Pairing of 32 active spin-½ fermions in an evenly spaced ladder of 6-fold levels: quasi-spin bounds

The model keeps seven levels at ε = 0, 1, 2, 3, 4, 5, 6 (in model units), with room for 3, 3, 3, 3, 3, 3, 3 time-reversed pairs. Of the 32 spin-½ fermions, one in level 6 and one in level 7 stay unpaired (seniority 2), and their fixed energy 11 is left out. With p_j pairs in level j, and S₊ = Σ S_j₊ creating a pair in any state,
H = 2 p₂ + 4 p₃ + 6 p₄ + 8 p₅ + 10 p₆ + 12 p₇ − G S₊S₋, G = 0.3.
Bound the lowest energy E in this sector.

Bounds are rounded outwards (lower ones down, upper ones up), and the terms that go into them to the safe side. Gaps come from the printed numbers, unless stated otherwise.

Blocking leaves Ω = 3, 3, 3, 3, 3, 2, 2 places for 15 pairs. The levels are quasi-spins 3/2, 3/2, 3/2, 3/2, 3/2, 1, 1, with S_j₊S_j₋ = p_j(Ω_j − p_j + 1). The Fermi sea p = (3, 3, 3, 3, 3, 0, 0) gives E ≤ 60 − 0.3·(3·1 + 3·1 + 3·1 + 3·1 + 3·1) = 55.5. The total quasi-spin is ≤ 19/2, so its Casimir gives S₊S₋ ≤ 15·5 = 75 and E ≥ 60 − 0.3·75 = 37.5. The state φ that attains 75 fills each level to 15/19, and has energy (15/19)·104 − 22.5 ≤ 59.61.

Hole pairs as bosons. The full levels have Σ 2ε_jΩ_j = 104, and S₊S₋ = S₋S₊ + 11. Since Ω_j − p_j ≥ S_j₋S_j₊/Ω_j, Cauchy–Schwarz shows that each of the 4 missing pairs takes away at most z, for any z > 12 with G Σ Ω_j/(z − 2ε_j) ≤ 1. At z = 13.784 that sum is 0.3·(3/13.784 + 3/11.784 + 3/9.784 + 3/7.784 + 3/5.784 + 2/3.784 + 2/1.784) < 1, so E ≥ 104 − 3.3 − 4·13.784 ≥ 45.56.

Cauchy–Schwarz. Here the hole ordering S₊S₋ = S₋S₊ + 11 does better. With weights w = 0.075, 0.089, 0.111, 0.148, 0.219, 0.179, 0.179 of sum 1, S₋S₊ ≤ Σ S_j₋S_j₊/w_j, so H ≥ Σ f_j(p_j) − 3.3 with convex f_j:
f₁ = −(0.3/0.075)(p + 1)(3 − p), increments −4.00, 4.00, 12.00
f₂ = 2 p − (0.3/0.089)(p + 1)(3 − p), increments −1.37, 5.37, 12.11
f₃ = 4 p − (0.3/0.111)(p + 1)(3 − p), increments 1.30, 6.70, 12.11
f₄ = 6 p − (0.3/0.148)(p + 1)(3 − p), increments 3.97, 8.03, 12.08
f₅ = 8 p − (0.3/0.219)(p + 1)(3 − p), increments 6.63, 9.37, 12.11
f₆ = 10 p − (0.3/0.179)(p + 1)(2 − p), increments 10.00, 13.35
f₇ = 12 p − (0.3/0.179)(p + 1)(2 − p), increments 12.00, 15.35
The 15 smallest increments end at 12.11 (next: 12.11) and give p = (3, 2, 3, 3, 2, 1, 1), so E ≥ 0 − 6.113 + 12 + 18 + 11.89 + 6.648 + 8.648 − 3.3 ≥ 47.77.

Two-level pieces. Write H as a sum of six pieces, each with one step of the spectrum and a share of G, so that E is at least the sum of their minima. With q pairs above level k, a piece is tridiagonal in q, for two quasi-spins that Perron–Frobenius makes maximal.
k | piece | quasi-spins | q | lowest ≥
1 | 2 q − 0.003 S₊S₋ | 3/2, 8 | 12 to 15 | 23.810
2 | 2 q − 0.003 S₊S₋ | 3, 13/2 | 9 to 13 | 17.845
3 | 2 q − 0.057 S₊S₋ | 9/2, 5 | 6 to 10 | 9.332
4 | 2 q − 0.087 S₊S₋ | 6, 7/2 | 3 to 7 | 2.545
5 | 2 q − 0.09 S₊S₋ | 15/2, 2 | 0 to 4 | −2.264
6 | 2 q − 0.06 S₊S₋ | 17/2, 1 | 0 to 2 | −2.945
Piece 1 has diagonal (23.811, 25.832, 27.865, 29.91) and off-diagonal −0.003·(√156, √168, √90). Shifted by −23.810, its pivots are 0.00100, 0.618, 4.05, 6.1 > 0.
Piece 2 has diagonal (17.847, 19.85, 21.865, 23.892, 25.931) and off-diagonal −0.003·(√240, √330, √288, √156). Shifted by −17.845, its pivots are 0.00200, 0.925, 4.02, 6.05, 8.1 > 0.
Piece 6 has diagonal (−2.7, −1.48, −0.02) and off-diagonal −0.06·(√90, √112). Shifted by 2.945, its pivots are 0.245, 0.143, 0.097 > 0.
Summing all six, E ≥ 48.32.

Barta. No off-diagonal element of H is positive, so E is at least the least local energy Hψ/ψ of any ψ > 0. With the amplitude Π x_j^p_j on each placement of the 15 pairs, Hψ/ψ = Σ 2ε_j p_j − G[15 + (Σ p_j/x_j)(Σ (Ω_j − p_j) x_j)]. For x = 1, 0.852, 0.705, 0.558, 0.411, 0.224, 0.156, the five lowest of the 191 fillings p and the highest are
(0, 2, 3, 3, 3, 2, 2): 102 − 0.3·(15 + 41.028·3.852) ≥ 50.08
(3, 3, 2, 0, 3, 2, 2): 82 − 0.3·(15 + 38.407·2.379) ≥ 50.08
(3, 3, 3, 2, 0, 2, 2): 74 − 0.3·(15 + 36.11·1.791) ≥ 50.09
(3, 2, 0, 3, 3, 2, 2): 90 − 0.3·(15 + 39.773·2.967) ≥ 50.09
(2, 0, 3, 3, 3, 2, 2): 98 − 0.3·(15 + 40.681·3.556) ≥ 50.10
(1, 3, 3, 3, 3, 2, 0): 80 − 0.3·(15 + 30.381·2.312) ≥ 54.42
So E ≥ 50.08.

The projected BCS state (S₁₊ + 0.83 S₂₊ + 0.65 S₃₊ + 0.48 S₄₊ + 0.32 S₅₊ + 0.19 S₆₊ + 0.11 S₇₊)¹⁵|blocked⟩/15! has a squared norm of about 3.87×10⁻⁶, the t¹⁵ coefficient of (1 + t)³ (1 + 0.6889 t)³ (1 + 0.4225 t)³ (1 + 0.2304 t)³ (1 + 0.1024 t)³ (1 + 0.0361 t)² (1 + 0.0121 t)². It has ⟨p⟩ ≈ 2.92, 2.88, 2.81, 2.65, 2.29, 0.998, 0.458 and, from unrounded values, Σ 2ε_j⟨p_j⟩ ≤ 66.7015 and ⟨S₊S₋⟩ ≥ 51.1083, so E ≤ 66.7015 − 0.3·51.1083 ≤ 51.370. Barta's least and greatest local energies Hψ/ψ for a converged ψ > 0 (191 components, 30 ms) give 51.337 ≤ E ≤ 51.338, with ⟨p⟩ ≈ 2.92, 2.88, 2.81, 2.66, 2.30, 0.964, 0.479. That upper bound is a gain of 4.162 on the sea, of which this projected state misses 0.77%.

The column G = 0.3 gives the gap from each lower bound above to 51.338, as a share of that gain. The other two use their own gains, and retuned, unrounded bounds.
method | G = 0.075 | G = 0.3 | G = 1.2 | time
Casimir | 5185% | 332% | 38% | <1 ms
bosons | 9.4% | 139% | 25% | 0.2 s
Cauchy–Schwarz | 496% | 86% | 29% | 70 ms
two-level pieces | 403% | 73% | 3.0% | 0.2 s
Barta | 215% | 30% | 0.80% | 80 ms